Two strictly correlated electrons in a super-Gaussian cloud

In continuous three-dimensional space, two electrons have a density ρ ∝ exp(−r³). Pairs at distance d repel with w = exp(−d/2)/d. V is the least mean repulsion of any plan, a joint distribution of the two positions with density ρ.

Bounds on the repulsion are rounded outwards (lower ones down, upper ones up). Gaps come from the printed numbers.

The distance is at most r₁ + r₂, with equality on opposite sides of the centre. Its mean is therefore at most ∫rρ ≈ 1.786, and as w is falling and convex, V ≥ w(∫rρ) ≥ 0.229. Convexity also makes it best to match small radii with large ones, since swapping partners brings two distances closer together whenever one pair has both larger radii. With N(r) the mean number within r, the optimal plan has N(r₁) = t and N(r₂) = 2 − t, for t uniform in (0, 1). The two radii meet at r = 0.885.

To bound its energy, cut t into K equal slices. Since w is convex, a pair's mean repulsion in a slice is at least w at its mean distance (Jensen), and at most the chord of w there, drawn across all distances that the positions' ranges allow (w at the least, if they are unbounded). For K = 5, with the chords from unrounded radii:
t | inner radius | outer radius | mean distance | repulsion ≥ | ≤
0 to 0.2 | 0 to 0.472 | 1.32 to ∞ | 0.35156 + 1.4767 | 0.2192 | 0.3914
0.2 to 0.4 | 0.472 to 0.607 | 1.17 to 1.32 | 0.54366 + 1.2406 | 0.2296 | 0.2330
0.4 to 0.6 | 0.607 to 0.709 | 1.06 to 1.17 | 0.6594 + 1.116 | 0.2318 | 0.2338
0.6 to 0.8 | 0.709 to 0.799 | 0.971 to 1.06 | 0.7549 + 1.017 | 0.2327 | 0.2342
0.8 to 1 | 0.799 to 0.885 | 0.885 to 0.971 | 0.842 + 0.928 | 0.2331 | 0.2344

Averaging over the slices, with the last upper bound standing for V in gap/V:
K | V ≥ | V ≤ | gap/V | time
1 | 0.229 | 0.726 | 217% | <0.01 s
2 | 0.229 | 0.378 | 65% | <0.01 s
5 | 0.22928 | 0.26536 | 16% | <0.01 s
20 | 0.2293 | 0.2343 | 2.2% | 0.02 s
100 | 0.22937 | 0.22991 | 0.24% | 0.08 s
500 | 0.229383 | 0.229446 | 0.027% | 0.3 s

The dual certificate is the Kantorovich potential u, with u′(r) = w′(r + f), where f is the partner's radius, and u(∞) = 0. Then u(r₁) + u(r₂) − w(d) is greatest on the plan, where it equals 0.631, so V = ∫ρu − 0.631. Uncertified values:
r | N(r) | f | w(r + f) | u(r) | u(f)
0.17 | 0.010 | 1.746 | 0.200 | 0.603 | 0.229
0.29 | 0.048 | 1.55 | 0.217 | 0.577 | 0.271
0.43 | 0.153 | 1.37 | 0.226 | 0.544 | 0.313
0.55 | 0.307 | 1.233 | 0.230 | 0.515 | 0.346
0.63 | 0.442 | 1.15 | 0.231 | 0.495 | 0.367
0.71 | 0.602 | 1.063 | 0.232 | 0.476 | 0.388
0.78 | 0.756 | 0.991 | 0.233 | 0.458 | 0.406
0.84 | 0.894 | 0.930 | 0.233 | 0.443 | 0.421
0.91 | 1.059 | 0.860 | 0.233 | 0.426 | 0.438
1 | 1.264 | 0.771 | 0.233 | 0.404 | 0.460
1.2 | 1.645 | 0.580 | 0.231 | 0.354 | 0.508
1.4 | 1.871 | 0.405 | 0.225 | 0.306 | 0.550